Casimir bounds for Ni₄Cu₂ as a face-sharing double cubane

Sites 1, 2 are Cu²⁺ (s = 1/2); sites 3, 4, 5, 6 are Ni²⁺ (s = 1). H = Σ J Sᵢ·Sⱼ over 11 bonds (model values, cm⁻¹):
J = 20 on 1–3, 1–4, 1–5, 1–6, 2–3, 2–4, 2–5, 2–6
J = −20 on 1–2
J = 8 on 3–4, 5–6
Bound E₀, the lowest of its 324 energies, by splitting H into solvable pieces.

Bounds are rounded outwards (lower ones down, upper ones up). Gaps come from the printed bounds.

If H is a sum of pieces, E₀ is at least the sum of their lowest eigenvalues. S(A) sums the spins on the sites A, so S(A)² = Σ s(s+1) + 2Σ Sᵢ·Sⱼ. Two such spins of sizes a and b, coupled to c (written a ⊗ b → c), have S(A)·S(B) = [c(c+1) − a(a+1) − b(b+1)]/2. Images are under the 16 symmetries generated by (5 6), (3 4), (3 5)(4 6) and (1 2).

Minimizing each bond, E₀ ≥ −20×(1/2)×(1/2) − 8×20×(1/2)×(1 + 1) − 2×8×1×(1 + 1) = −197. That would need S₁·S(3,4,5,6) = −4×1 = −4, below its minimum −2.5.

A star is a site with some of its neighbours. A linear program shares the couplings among stars:
  16 S₁·S(3,4,5,6) ≥ −16×(1/2)×(4 + 1) = −40; likewise S₂·S(3,4,5,6)
  4 S₃·S(1,2,4) ≥ −4×1×(2 + 1) = −12; likewise S₄·S(1,2,3), S₅·S(1,2,6) and S₆·S(1,2,5)
  −20 S₁·S₂ ≥ −20×(1/2)×(1/2) = −5
Pairs in several pieces get their full J: 16 + 4 = 20 on 1–3; 2×4 = 8 on 3–4 (and pairs equivalent by symmetry). So E₀ ≥ −2×40 − 4×12 − 5 = −133. No weights do better: ⟨Sᵢ·Sⱼ⟩ = 0.25 on 1–2; −0.625 on 1–3, 1–4, 1–5, 1–6, 2–3, 2–4, 2–5, 2–6; −1.75 on 3–4, 5–6 obeys all such inequalities at this energy. But it makes S(1,2,3,4)² = 5.5 + 2×(0.25 − 4×0.625 − 1.75) = −2.5, below its minimum 0.

Adding triangles and tetrahedra:
  12 S₁·S(3,4,5,6) ≥ −12×(1/2)×(4 + 1) = −30; likewise S₂·S(3,4,5,6)
  4 S(1,2,3,4)² ≥ 0; likewise S(1,2,5,6)²
  −36 S₁·S₂ ≥ −36×(1/2)×(1/2) = −9
Pairs in several pieces get their full J: 2×8 − 36 = −20 on 1–2; 12 + 8 = 20 on 1–3 (and pairs equivalent by symmetry). Subtract the squares' s(s+1) terms, 16×0.75 + 16×2 = 44. So E₀ ≥ −2×30 − 9 − 44 = −113. Bicliques such as S(1,2)·S(3,4,5,6) gain nothing.

S(A)², S(B)² and S(A)·S(B) commute, so mixed pieces are solvable too, bonded or not:
  20 S(1,2)·S(3,4,5,6) − 10 S(1,2)² + 2.4 S(3,4,5,6)² is least at 1 ⊗ 4 → 3: 20×(−5) − 10×2 + 2.4×20 = −72
  −4.8 S(3,4)·S(5,6) + 1.6 S(3,4)² + 1.6 S(5,6)² is least at 2 ⊗ 2 → 4: −4.8×4 + 1.6×6 + 1.6×6 = 0
Pairs in several pieces get their full J: 4.8 + 3.2 = 8 on 3–4; 4.8 − 4.8 = 0 on 3–5. Subtract the squares' s(s+1) terms, −20×0.75 + 16×2 = 17. So E₀ ≥ −72 − 17 = −89.

Any state's mean energy bounds E₀ from above. A collinear state with 3, 4, 5, 6 down frustrates 3–4, 5–6 and gives −8×10 − 5 + 2×8 = −69. In a coupled state Sᵢ acts as gᵢS(A) (projection theorem), with g = 1 at first. Joining A to B adds the energy K times the product S(A)·S(B), where K = Σ J gᵢgⱼ over the bonds between them:
  Align S(1,2) to 1: g = 1/2, inner bonds −20×0.25 = −5.
  Align S(3,4,5,6) to 4: g = 1/4, inner bonds 2×8×1 = 16.
  S(1,2) with S(3,4,5,6), 1 ⊗ 4 → 3: product (12 − 2 − 20)/2 = −5, K = 8×20×(1/4)×(1/2) = 20, energy −100.
So E₀ ≤ −5 + 16 − 100 = −89, with S = 3.

method | certified E₀ | relative gap to −89.000
11 bonds | ≥ −197.000 | 121%
+ 68 stars | ≥ −133.000 | 49%
+ 10 triangles and tetrahedra | ≥ −113.000 | 27%
+ 15 bicliques | ≥ −113.000 | 27%
2 pieces as above | ≥ −89.000 | 0
SDP, ⟨O†O⟩ ≥ 0 for O linear in the spins (4 moments, <0.1 s) | ≥ −178.960 | 101%
SDP, O quadratic (19 moments, <0.1 s) | ≥ −89.227 | 0.26%
collinear | ≤ −69.000 | 22%
coupled | ≤ −89.000 | 0

The bounds meet: E₀ = −89 cm⁻¹ exactly, and the coupled state minimizes every piece of the last split at once.